Casimir bounds for Cr₁₅ as a centred cube with capped faces and no cube edges

All 15 sites are Cr³⁺ (s = 3/2). H = Σ J Sᵢ·Sⱼ over 32 bonds (model values, cm⁻¹):
J = 16 on 1–9, 1–11, 1–13, 1–15, 2–10, 2–11, 2–13, 2–15, 3–9, 3–12, 3–13, 3–15, 4–10, 4–12, 4–13, 4–15, 5–9, 5–11, 5–14, 5–15, 6–10, 6–11, 6–14, 6–15, 7–9, 7–12, 7–14, 7–15, 8–10, 8–12, 8–14, 8–15
Bound E₀, the lowest of its 1.1×10⁹ energies, by splitting H into solvable pieces.

Bounds are rounded outwards (lower ones down, upper ones up). Gaps, the slack and its shares come from the printed numbers.

If H is a sum of pieces, E₀ is at least the sum of their lowest eigenvalues. S(A) sums the spins on the sites A, so S(A)² = Σ s(s+1) + 2Σ Sᵢ·Sⱼ. Two such spins of sizes a and b, coupled to c (written a ⊗ b → c), have S(A)·S(B) = [c(c+1) − a(a+1) − b(b+1)]/2. Images are under the 48 symmetries generated by (3 5)(4 6)(11 13)(12 14), (2 3)(6 7)(9 11)(10 12) and (1 2)(3 4)(5 6)(7 8)(9 10).

Minimizing each bond, E₀ ≥ −32×16×(3/2)×(3/2 + 1) = −1920. That would need S₁₅·S(1…8) = −8×3.75 = −30, below its minimum −19.5.

A star is a site with some of its neighbours. A linear program shares the couplings among stars:
  16 S₁₅·S(1…8) ≥ −16×(3/2)×(12 + 1) = −312
  16 S₉·S(1,3,5,7) ≥ −16×(3/2)×(6 + 1) = −168 [6 images]
So E₀ ≥ −312 − 6×168 = −1320. Bicliques such as S(9,15)·S(1,3,5,7) gain nothing.

Any state's mean energy bounds E₀ from above. A collinear state with 9…15 down satisfies every bond and gives −32×36 = −1152. In a coupled state Sᵢ acts as gᵢS(A) (projection theorem), with g = 1 at first. Joining A to B adds the energy K times the product S(A)·S(B), where K = Σ J gᵢgⱼ over the bonds between them:
  Align S(1,2,5,6) to 6: g = 1/4.
  Align S(3,4,7,8) to 6: g = 1/4.
  Align S(9,10,13,14,15) to 15/2: g = 1/5.
  S(1,2,5,6) with S₁₁, 6 ⊗ 3/2 → 9/2: product (24.75 − 42 − 3.75)/2 = −10.5, K = 4×16×(1/4) = 16, energy −168; g scales by (42 − 10.5)/24.75 = 14/11 and −3/11.
  S(3,4,7,8) with S₁₂, 6 ⊗ 3/2 → 9/2: product (24.75 − 42 − 3.75)/2 = −10.5, K = 4×16×(1/4) = 16, energy −168; g scales by (42 − 10.5)/24.75 = 14/11 and −3/11.
  S(1,2,5,6,11) with S(3,4,7,8,12), 9/2 ⊗ 9/2 → 9: product (90 − 24.75 − 24.75)/2 = 20.25, K = 0, energy 0; g scales by 1/2 and 1/2.
  S(1…8,11,12) with S(9,10,13,14,15), 9 ⊗ 15/2 → 3/2: product (3.75 − 90 − 63.75)/2 = −75, K = 24×16×(7/44)×(1/5) = 672/55, energy −10080/11.
So E₀ ≤ −2×168 − 10080/11 = −13776/11, with S = 3/2.

method | certified E₀ | relative gap to −1288.5
32 bonds | ≥ −1920.0 | 49%
+ 401 stars | ≥ −1320.0 | 2.4%
+ 90 bicliques | ≥ −1320.0 | 2.4%
+ mixtures of S(A)², S(B)², S(A)·S(B) on pairs, ≤ 6 connected sites, stars or bicliques (0.1 s) | ≥ −1320.0 | 2.4%
SDP, ⟨O†O⟩ ≥ 0 for O linear in the spins (9 moments, <0.1 s) | ≥ −1920.1 | 49%
SDP, O quadratic (201 moments, 0.3 s) | ≥ −1290.6 | 0.16%
collinear | ≤ −1152.0 | 11%
coupled | ≤ −1252.3 | 2.8%
matrix-product state (80 multiplets kept, S = 3/2, 6 s) | ≤ −1288.5 | 0

Uncertified ⟨Sᵢ·Sⱼ⟩, averaged over images, in the matrix-product state (coupled state in brackets): −2.56 (−2.47) on 1–9, −2.39 (−2.39) on 1–15. The last split's slack, −1288.5 + 1320 = 31.5, divides among its pieces by how far their means in that state (from unrounded correlations) exceed their minima:
piece | mean | minimum | share with images
16 S₉·S(1,3,5,7) | −163.68 | −168 | 82%
16 S₁₅·S(1…8) | −306.5 | −312 | 17%
Rounding makes the shares total 99%.